How low can the lattice energy of rigid-ion Cs₂TiF₆ be, over all crystal structures?

Ions are modelled as classical hard spheres with central point charges: Cs⁺ of radius 1.7 Å, Ti⁴⁺ of radius 0.6 Å and F⁻ of radius 1.35 Å. Two ions that don't overlap have the energy Z_i Z_j/r, with r in Å, so the unit is e²/(4πε₀ Å), about 14.4 eV. The radii only define a model, which needn't reproduce a real compound. Bound E₀, the infimum of the Ewald energy per formula unit over all periodic arrangements with the composition Cs₂TiF₆, at any density and with any cell.

Bounds are rounded outwards (lower ones down, upper ones up), and the separate crystals' energies up. Gaps come from the printed bounds, as does the final percentage saved, which is rounded up.

Onsager spreads each charge over its ion's surface. By Newton's theorem no pair energy changes, and the total with the self-energies Z²/(2R) is a nonnegative field energy. So E₀ ≥ −(2/1.7 + 16/0.6 + 6/1.35)/2 ≈ −(1.1765 + 26.6667 + 4.4444)/2 ≥ −16.15. Shells of like sign may overlap, since that only lowers their repulsion. So the cations' shells can grow by δ if the anions' shrink by δ. The best δ solves 2/(1.7 + δ)² + 16/(0.6 + δ)² = 6/(1.35 − δ)², and δ = 0.62 gives E₀ ≥ −(2/2.32 + 16/1.22 + 6/0.73)/2 ≈ −(0.8621 + 13.1148 + 8.2192)/2 ≥ −11.10.

The contact distances are Cs–Cs 3.4, Cs–Ti 2.3, Cs–F 3.05, Ti–Ti 1.2, Ti–F 1.95, F–F 2.7, and the radius ratios are 1.26 and 0.44. Each structure type (or its antitype) below has its free parameters tuned within a range and is shrunk until ions touch. Only the nearest shells are listed.
type | F around Cs | F around Ti | touching, to 0.5% | volume (Å³) | E, at most
K₂PtCl₆ | 12 at 3.21, 12 at 5.28 | 6 at 1.95, 24 at 5.19 | Ti–F | 184 | −8.225
The first is Fm-3m with a = 9.028, Cs at (1/4, 1/4, 1/4), Ti at (0, 0, 0), F at (0.216, 0, 0). Separate crystals, 2 CsF (CsCl type, −0.5779 each) + TiF₄ (SnF₄ type, −7.1164), give −8.272, which is lower.
The K₂PtCl₆ type lies 2.875 above the better smearing bound. Overlapping shells account (from unrounded values) for under 0.1% (Cs–Cs), and field energy for the rest.

More generally, replace each pair energy by a smooth h_ij(r) that is no larger beyond contact. If the matrix of Fourier transforms ĥ_ij(k) is positive semidefinite, the sum of h over all pairs and self-pairs is a sum of squares over k, so E₀ ≥ −[2h_CsCs(0) + h_TiTi(0) + 6h_FF(0)]/2. A semidefinite program takes h_ij as a Gaussian-smoothed pair energy plus a polynomial in r² times a Gaussian, and interval arithmetic verifies it. Its dual is the relaxed optimum, a set of neighbour shells (uncertified, and counted only above 0.02 neighbours) that no crystal need have. Gaps are relative to the best lattice energy found.
method | F touching Cs | F touching Ti | h_CsCs(0), h_TiTi(0), h_FF(0) | lower bound | gap | seconds (per Gaussian width)
ionic radii | – | – | 0.588, 26.667, 0.741 | −16.15 | 95% | –
shifted radii | – | – | 0.431, 13.115, 1.370 | −11.10 | 34% | –
degree 3 | 0 | 10.8 | 0.477, 9.584, 1.404 | −9.49 | 15% | 0.5
degree 7 | 1.56 | 9.83 | 0.374, 9.647, 1.331 | −9.191 | 11% | 0.9
degree 15 | 2.24 | 9.61 | 0.3616, 9.6153, 1.3305 | −9.161 | 11% | 2.4
degree 23 | 2.23 | 9.6 | 0.3615, 9.6157, 1.3303 | −9.161 | 11% | 3.9
So −9.161 ≤ E₀ ≤ −8.272.

nearest shells | relaxed optimum | K₂PtCl₆ type
Cs around Cs | 3.65 at 7.01, 706 at 9.27 | 6 at 4.51, 12 at 6.38
Ti around Cs | 1.86 at 4.79, 2.53 at 7.82 | 4 at 3.91, 12 at 7.49
F around Cs | 2.23 at 3.05, 5.51 at 4.95 | 12 at 3.21, 12 at 5.28
Ti around Ti | 9.21 at 3.71, 5.14 at 4.58 | 12 at 6.38, 6 at 9.03
F around Ti | 9.6 at 1.95, 33.9 at 3.84 | 6 at 1.95, 24 at 5.19
F around F | 12 at 2.70, 13.1 at 4.08 | 4 at 2.76, 4 at 3.63
Without the hard cores between like charges, the bound falls to −9.99, and the optimum has F–F pairs at 1.96.

So forming Cs₂TiF₆ from the separate crystals above can save at most 11% of their lattice energy.